Two-electron density-matrix bounds for BiH₂ with Bi–H at 2.6 Å, (7e, 6o)

The model geometry is C2v, with these bond lengths in Å: each Bi–H 1.80. Angle: H1–Bi–H2 90°. From there Bi–H1 and Bi–H2 are set to 2.6 Å, the pieces moving rigidly. H is the Coulomb Hamiltonian of 7 electrons in the 6 natural orbitals of a ²B₁ CASSCF/def2-SVP (core potential on Bi) solution, with 9 inner orbitals (4 a₁, 1 a₂, 2 b₁, 2 b₂) kept full. This finite model is defined by its integrals in double precision, and its lower bounds say nothing about the continuum.

Orbitals (C2v labels; main atomic weights):
1 (a₁): Bi 6s
2 (a₁): σ(Bi–H); H 1s 50%, Bi 6p 48%
3 (b₂): σ(Bi–H); H 1s 53%, Bi 6p 46%
4 (b₁): Bi 6pπ
5 (b₂): σ*(Bi–H); Bi 6p 53%, H 1s 47%
6 (a₁): σ*(Bi–H); Bi 6p 50%, H 1s 47%

The determinant Φ with occupations |222100⟩ and unpaired spins up lies at −214.5416 hartree. E is H's lowest doublet eigenvalue, in millihartree (mEh) from there, and −E will be called the correlation energy. How closely does each positivity condition bound E, and what does it forbid?

Energy bounds are rounded outwards (lower ones down, upper ones up). The gaps and percentages that follow come from the printed numbers, and are rounded down where marked ≥.

⟨H⟩ is linear in the one- and two-electron density matrices (the moments), so its minimum under conditions that every state obeys is a lower bound, here certified in interval arithmetic. The minimizing moments are called the optimum. With annihilators a, occupations n = a†a and their total N, ⟨B†B⟩ ≥ 0 for any linear combination B of monomials aa (D), a†a† (Q) or a†a (G). For aaa (T1) or a†aa (T2), the three-electron terms cancel in ⟨B†B + BB†⟩ ≥ 0. With S_z = S = 1/2, the sum rules are ⟨X(N↑ − 4)⟩ = ⟨X(N↓ − 3)⟩ = ⟨XS₊⟩ = 0 for X = 1 or a†a. They fix 6 ↑↑, 12 ↑↓ and 3 ↓↓ electron pairs, and 1, 6 and 3 hole pairs. The 314 distinct moments fill blocks of these sizes.
operators | A₁ | A₂ | B₁ | B₂
D, Q, ΔS_z = 0 | 14 | 4 | 6 | 12
D, Q, ΔS_z = ±1 | 4 | 2 | 3 | 6
G, ΔS_z = 0 | 28 | 8 | 12 | 24
G, ΔS_z = ±1 | 14 | 4 | 6 | 12
T1, ΔS_z = ±1/2 | 27 | 18 | 17 | 28
T1, ΔS_z = ±3/2 | 4 | 6 | 4 | 6
T2, ΔS_z = ±1/2 | 99 | 54 | 57 | 96
T2, ΔS_z = ±3/2 | 27 | 18 | 17 | 28

H couples Φ by V = 133 mEh to a function with occupations |211111⟩ that lies Δ = 529 above it, so those two alone reach about Δ/2 − √(V² + Δ²/4) = −32. Full CI (49 ²B₁ functions) gives a state Ψ with the leading weights |222100⟩ 0.754, |211111⟩ 0.089, |220120⟩ 0.037, |202102⟩ 0.035, |221110⟩ 0.022, |212101⟩ 0.021 and occupations 1.998, 1.765, 1.762, 1.000, 0.240, 0.235. Ψ proves E ≤ −101.2875 and is numerically exact, so a lower bound's gap to that is its own slack. Among cheaper upper bounds, CISD (27 functions) gives −90.9 and CISDT (44 functions) gives −93.1, with excitations counted by orbital occupations.

In the ladder, Pauli caps each spin orbital at one electron. An eigenvalue is the least value of a condition's mean square over B with coefficients of norm 1, and the last column has those below −10⁻⁵ of the next two conditions, at each optimum.
conditions | E ≥ | gap | gap over −E | seconds | eigenvalues
D | −1856 | 1754.7125 | 1732% | 0.1 | Q −2.1, G −5.5
D+Pauli | −1414 | 1312.7125 | 1296% | 0.1 | Q −1.0, G −4.5
DQ | −142.2 | 40.9125 | 40% | 0.2 | G −0.52, T1 −0.26
DG | −116.51 | 15.2225 | 15% | 0.2 | Q −0.084, T1 −0.066
DQG | −104.26 | 2.9725 | 2.9% | 0.3 | T1 −0.021, T2 −0.032
DQG+T1 | −102.217 | 0.9295 | 0.92% | 0.6 | T2 −0.0042
DQG+T2 | −101.3419 | 0.0544 | 0.054% | 2.1 | T1 −0.00002
DQG+T1+T2 | −101.3413 | 0.0538 | 0.053% | 2.2 | –

D alone lets orbital 1 [Bi 6s] hold 3.15 electrons, and Pauli closes 25% of the D gap.

The D+Pauli optimum violates Q, for example on orbitals 1 [Bi 6s] and 3 [σ(Bi–H)]. For B = a†₁↑a†₃↑, B†B = (1−n₁↑)(1−n₃↑) = 1 − n₁↑ − n₃↑ + n₁↑n₃↑ has the rounded mean 0.000 in Ψ, but −0.996 in that optimum. In all, Q closes 97% of the D+Pauli gap. Imposing this inequality alone gains next to nothing. All of Q on these 2 orbitals gives E ≥ −1304, or 8.6% of the gain from Q.

The DQ optimum violates G, for example on orbitals 2, 3 [σ(Bi–H)] and 5, 6 [σ*(Bi–H)]. Take B₁ = a†₅↓a₃↓, B₂ = a†₆↓a₂↓ and B₃ = a†₂↑a₆↑.
rounded mean of | Ψ | DQ
B₁†B₁ = n₃↓(1−n₅↓) = n₃↓ − n₃↓n₅↓ | 0.835 | 0.849
B₂†B₂ = n₂↓(1−n₆↓) = n₂↓ − n₂↓n₆↓ | 0.837 | 0.839
B₃†B₃ = (1−n₂↑)n₆↑ = n₆↑ − n₂↑n₆↑ | 0.072 | 0.129
B₁†B₂ = a†₃↓a₅↓a†₆↓a₂↓ = −a†₃↓a†₆↓a₅↓a₂↓ | 0.057 | 0.016
B₁†B₃ = a†₃↓a₅↓a†₂↑a₆↑ = −a†₂↑a†₃↓a₆↑a₅↓ | −0.138 | −0.333
B₂†B₃ = a†₂↓a₆↓a†₂↑a₆↑ = a†₂↑a†₂↓a₆↓a₆↑ | −0.191 | −0.307
For B = B₁ + B₂ + 2B₃, the last column gives ⟨B†B⟩ = 0.849 + 0.839 + 4×0.129 + 2×0.016 − 4×0.333 − 4×0.307 = −0.324, against 0.758 in Ψ. In all, G closes 93% of the DQ gap. Imposing this 3×3 block alone gives E ≥ −139.6, or 6.9% of the gain from G. All of G on these 4 orbitals gives E ≥ −112.64, or 78% of that gain.

The DG optimum violates Q, for example on orbitals 1 [Bi 6s], 2 [σ(Bi–H)] and 6 [σ*(Bi–H)]. Take B₁ = a†₂↓a†₆↑ and B₂ = a†₁↑a†₁↓.
rounded mean of | Ψ | DG
B₁†B₁ = (1−n₂↓)(1−n₆↑) = 1 − n₂↓ − n₆↑ + n₂↓n₆↑ | 0.037 | 0.025
B₂†B₂ = (1−n₁↑)(1−n₁↓) = 1 − n₁↑ − n₁↓ + n₁↑n₁↓ | 0.001 | 0.012
B₁†B₂ = a₆↑a₂↓a†₁↑a†₁↓ = a†₁↑a†₁↓a₆↑a₂↓ | 0.001 | 0.042
In the last column the cross term's size exceeds the Cauchy–Schwarz limit √(0.025×0.012) = 0.017. For B = B₁ − B₂, ⟨B†B⟩ = 0.025 + 0.012 − 2×0.042 = −0.047, against 0.036 in Ψ. In all, Q closes 80% of the DG gap. Imposing this 2×2 block alone gives E ≥ −115.92, or 4.8% of the gain from Q. All of Q on these 3 orbitals gives E ≥ −113.24, or 27% of that gain.

The DQG optimum violates T1, for example on orbitals 2, 3 [σ(Bi–H)] and 6 [σ*(Bi–H)]. Take B₁ = a₆↑a₃↓a₃↑ and B₂ = a₆↑a₂↓a₂↑ (braces are anticommutators).
rounded mean of | Ψ | DQG
{B₁†, B₁} = n₃↑n₃↓n₆↑ + (1−n₃↑)(1−n₃↓)(1−n₆↑) = 1 − n₃↑ − n₃↓ − n₆↑ + n₃↑n₃↓ + n₃↑n₆↑ + n₃↓n₆↑ | 0.091 | 0.110
{B₂†, B₂} = n₂↑n₂↓n₆↑ + (1−n₂↑)(1−n₂↓)(1−n₆↑) | 0.025 | 0.003
{B₁†, B₂} = [n₆↑ + (1−n₆↑)]a†₃↑a†₃↓a₂↓a₂↑ = a†₃↑a†₃↓a₂↓a₂↑ | 0.042 | 0.042
In the last column the cross term's size exceeds the Cauchy–Schwarz limit √(0.110×0.003) = 0.018. For B = B₁ − 2B₂, ⟨B†B + BB†⟩ = 0.110 + 4×0.003 − 4×0.042 = −0.046, against 0.023 in Ψ. In all, T1 closes 69% of the DQG gap. Imposing this 2×2 block alone gives E ≥ −104.16, or 4.9% of the gain from T1. All of T1 on these 3 orbitals gives E ≥ −104.02, or 12% of that gain.

The DQG optimum violates T2, for example on orbitals 2 [σ(Bi–H)] and 5, 6 [σ*(Bi–H)]. Take B₁ = a†₆↑a₅↓a₂↓ and B₂ = a†₅↑a₆↓a₂↓.
rounded mean of | Ψ | DQG
{B₁†, B₁} = n₂↓n₅↓(1−n₆↑) + (1−n₂↓)(1−n₅↓)n₆↑ = n₆↑ + n₂↓n₅↓ − n₂↓n₆↑ − n₅↓n₆↑ | 0.093 | 0.115
{B₂†, B₂} = n₂↓(1−n₅↑)n₆↓ + (1−n₂↓)n₅↑(1−n₆↓) | 0.027 | 0.006
{B₁†, B₂} = −[n₂↓ + (1−n₂↓)]a†₅↑a†₅↓a₆↓a₆↑ = −a†₅↑a†₅↓a₆↓a₆↑ | −0.042 | −0.042
In the last column the cross term's size exceeds the Cauchy–Schwarz limit √(0.115×0.006) = 0.026. For B = B₁ + 2B₂, ⟨B†B + BB†⟩ = 0.115 + 4×0.006 − 4×0.042 = −0.029, against 0.033 in Ψ. In all, T2 closes 98% of the DQG gap. Imposing this 2×2 block alone gives E ≥ −104.22, or 1.4% of the gain from T2. All of T2 on these 3 orbitals gives E ≥ −103.95, or 11% of that gain.

The DQG+T1 optimum violates T2, for example on orbitals 2, 3 [σ(Bi–H)], 4 [Bi 6pπ] and 5, 6 [σ*(Bi–H)]. Take B₁ = a†₃↑a₆↓a₄↓, B₂ = a†₂↑a₅↓a₄↓, B₃ = a†₅↑a₄↓a₂↓ and B₄ = a†₆↑a₄↓a₃↓.
rounded mean of | Ψ | DQG+T1
{B₁†, B₁} = (1−n₃↑)n₄↓n₆↓ + n₃↑(1−n₄↓)(1−n₆↓) = n₃↑ − n₃↑n₄↓ − n₃↑n₆↓ + n₄↓n₆↓ | 0.7936 | 0.7874
{B₂†, B₂} = (1−n₂↑)n₄↓n₅↓ + n₂↑(1−n₄↓)(1−n₅↓) | 0.7939 | 0.7872
{B₃†, B₃} = n₂↓n₄↓(1−n₅↑) + (1−n₂↓)(1−n₄↓)n₅↑ | 0.0441 | 0.0367
{B₄†, B₄} = n₃↓n₄↓(1−n₆↑) + (1−n₃↓)(1−n₄↓)n₆↑ | 0.0430 | 0.0358
{B₁†, B₂} = −[n₄↓ + (1−n₄↓)]a†₂↑a†₆↓a₅↓a₃↑ = −a†₂↑a†₆↓a₅↓a₃↑ | 0.0311 | 0.0310
{B₁†, B₃} = −[n₄↓ + (1−n₄↓)]a†₅↑a†₆↓a₃↑a₂↓ = −a†₅↑a†₆↓a₃↑a₂↓ | −0.1397 | −0.1357
{B₁†, B₄} = [n₄↓ + (1−n₄↓)]a†₆↑a†₆↓a₃↓a₃↑ = a†₆↑a†₆↓a₃↓a₃↑ | −0.1078 | −0.1016
{B₂†, B₃} = [n₄↓ + (1−n₄↓)]a†₅↑a†₅↓a₂↓a₂↑ = a†₅↑a†₅↓a₂↓a₂↑ | −0.1080 | −0.1025
{B₂†, B₄} = −[n₄↓ + (1−n₄↓)]a†₅↓a†₆↑a₃↓a₂↑ = −a†₅↓a†₆↑a₃↓a₂↑ | −0.1377 | −0.1346
{B₃†, B₄} = −[n₄↓ + (1−n₄↓)]a†₂↓a†₆↑a₅↑a₃↓ = −a†₂↓a†₆↑a₅↑a₃↓ | 0.0311 | 0.0288
For B = B₁ + B₂ + 4B₃ + 4B₄, the last column gives ⟨B†B + BB†⟩ = 0.7874 + 0.7872 + 16×0.0367 + 16×0.0358 + 2×0.0310 − 8×0.1357 − 8×0.1016 − 8×0.1025 − 8×0.1346 + 32×0.0288 = −0.0770, against 0.0929 in Ψ. In all, T2 closes 94% of the DQG+T1 gap. Imposing this 4×4 block alone gives E ≥ −102.199, or 2.1% of the gain from T2. All of T2 on these 5 orbitals gives E ≥ −102.009, or 24% of that gain.

The optima's moments, here and above, are uncertified. In this selection, n with no arrow counts both spins, and S is an orbital's spin.
rounded mean of | Ψ | DQG+T1+T2 | DQG+T1 | DQG | DQ
n₁ | 1.998 | 1.998 | 1.997 | 1.995 | 1.983
n₂ | 1.765 | 1.765 | 1.764 | 1.756 | 1.711
n₃ | 1.762 | 1.761 | 1.761 | 1.749 | 1.718
n₄ | 1.000 | 1.000 | 1.000 | 1.000 | 1.036
n₅ | 0.240 | 0.240 | 0.242 | 0.254 | 0.279
n₆ | 0.235 | 0.235 | 0.236 | 0.245 | 0.273
a†₅↑a†₅↓a₃↓a₃↑ | −0.193 | −0.194 | −0.199 | −0.226 | −0.311
a†₆↑a†₆↓a₂↓a₂↑ | −0.191 | −0.192 | −0.196 | −0.225 | −0.307
a†₅↑a†₅↓a₂↓a₂↑ | −0.108 | −0.108 | −0.102 | −0.081 | −0.051
S₅·S₆ | −0.066 | −0.066 | −0.070 | −0.059 | −0.024
S₂·S₃ | −0.066 | −0.066 | −0.070 | −0.058 | −0.023

So −101.3413 ≤ E ≤ −101.2875. CISD provably holds at least 90.9/104.26 ≥ 87.1% of the correlation energy by DQG, and 90.9/101.3413 ≥ 89.6% by DQG+T1+T2.